Conserved strings in a cluster–Ising model on a square

Each site has a spin ½ with Pauli matrices X, Y, Z, and a string is a product of these. Find the lowest eigenvalue E₀, and the next, of
  (a) H = −X₁Z₂Z₄ − Z₁X₂Z₃ − Z₂X₃Z₄ − Z₁Z₃X₄ + 3X₁X₂ + 3X₁X₄ + 3X₂X₃ + 3X₃X₄
  (b) H = −3X₁Z₂Z₄ − 3Z₁X₂Z₃ − 3Z₂X₃Z₄ − 3Z₁Z₃X₄ − X₁X₂ − X₁X₄ − X₂X₃ − X₃X₄
  (c) H = −3X₁Z₂Z₄ − 4Z₁X₂Z₃ − Z₂X₃Z₄ − 4Z₁Z₃X₄ + X₁X₂ + X₁X₄ + X₂X₃ + X₃X₄

Lower bounds are rounded down. Percentages come from the rounded numbers as printed.

(a) A sum Σ aP of mutually anticommuting strings squares to Σ a², so it is at least −√(Σ a²). Splitting the terms into such groups,
  3X₁X₂ − Z₁X₂Z₃ ≥ −√(9 + 1) = −√10
  3X₂X₃ − Z₁Z₃X₄ ≥ −√(9 + 1) = −√10
  3X₁X₄ − X₁Z₂Z₄ ≥ −√(9 + 1) = −√10
  3X₃X₄ − Z₂X₃Z₄ ≥ −√(9 + 1) = −√10
and E₀ ≥ −4√10 ≥ −12.6492.

The independent strings q₁ = X₁X₃, q₂ = X₂X₄ and q₃ = Y₁Y₂Z₃Z₄ commute with each other and with every term, so each can be set to ±1. Since Z₁X₂Z₃ = q₃·X₁Z₂Z₄, Z₂X₃Z₄ = q₁·X₁Z₂Z₄, Z₁Z₃X₄ = q₂q₃·X₁Z₂Z₄, X₁X₄ = q₂·X₁X₂, X₂X₃ = q₁·X₁X₂, X₃X₄ = q₁q₂·X₁X₂,
  H = (−1 − q₃ − q₁ − q₂q₃)X₁Z₂Z₄ + (3 + 3q₂ + 3q₁ + 3q₁q₂)X₁X₂.
Here X₁Z₂Z₄ and X₁X₂ anticommute. In a sector their sum is traceless, and gives a square root with either sign.

Each row is a sector. Its lowest level is the constant, if any, minus the length of each vector of coefficients.
q₁ q₂ q₃ | coefficients of X₁Z₂Z₄, X₁X₂ | lowest level
+ + + | (−4, 12) | −4√10 ≈ −12.649
+ + − | (0, 12) | −12
+ − + | (−2, 0) | −2
+ − − | (−2, 0) | −2
− + + | (−2, 0) | −2
− + − | (2, 0) | −2
− − + | (0, 0) | 0
− − − | (0, 0) | 0

Each choice of the q's and of the roots' signs holds one state. So E₀ = −4√10 ≈ −12.6491, with one state. The next level is −12, and the gap is −12 + 4√10 ≈ 0.6491. The first bound was already exact.

(b) Grouping the terms,
  −X₁X₂ − 3Z₁X₂Z₃ ≥ −√(1 + 9) = −√10
  −X₂X₃ − 3Z₁Z₃X₄ ≥ −√(1 + 9) = −√10
  −X₁X₄ − 3X₁Z₂Z₄ ≥ −√(1 + 9) = −√10
  −X₃X₄ − 3Z₂X₃Z₄ ≥ −√(1 + 9) = −√10
and E₀ ≥ −4√10 ≥ −12.6492.

As before,
  H = (−3 − 3q₃ − 3q₁ − 3q₂q₃)X₁Z₂Z₄ + (−1 − q₂ − q₁ − q₁q₂)X₁X₂.

q₁ q₂ q₃ | coefficients of X₁Z₂Z₄, X₁X₂ | lowest level
+ + + | (−12, −4) | −4√10 ≈ −12.649
+ + − | (0, −4) | −4
+ − + | (−6, 0) | −6
+ − − | (−6, 0) | −6
− + + | (−6, 0) | −6
− + − | (6, 0) | −6
− − + | (0, 0) | 0
− − − | (0, 0) | 0

Each choice of the q's and of the roots' signs holds one state. So E₀ = −4√10 ≈ −12.6491, with one state. The next level is −6, and the gap is −6 + 4√10 ≈ 6.6491. The first bound was already exact.

(c) Grouping the terms,
  X₁X₂ − 4Z₁X₂Z₃ ≥ −√(1 + 16) = −√17
  X₂X₃ − 4Z₁Z₃X₄ ≥ −√(1 + 16) = −√17
  X₁X₄ − 3X₁Z₂Z₄ ≥ −√(1 + 9) = −√10
  X₃X₄ − Z₂X₃Z₄ ≥ −√(1 + 1) = −√2
and E₀ ≥ −√2 − √10 − 2√17 ≥ −12.8228.

As before,
  H = (−3 − 4q₃ − q₁ − 4q₂q₃)X₁Z₂Z₄ + (1 + q₂ + q₁ + q₁q₂)X₁X₂.

q₁ q₂ q₃ | coefficients of X₁Z₂Z₄, X₁X₂ | lowest level
+ + + | (−12, 4) | −4√10 ≈ −12.649
+ + − | (4, 4) | −4√2 ≈ −5.657
+ − + | (−4, 0) | −4
+ − − | (−4, 0) | −4
− + + | (−10, 0) | −10
− + − | (6, 0) | −6
− − + | (−2, 0) | −2
− − − | (−2, 0) | −2

Each choice of the q's and of the roots' signs holds one state. So E₀ = −4√10 ≈ −12.6491, with one state. The next level is −10, and the gap is −10 + 4√10 ≈ 2.6491. The first bound was 1.4% too low.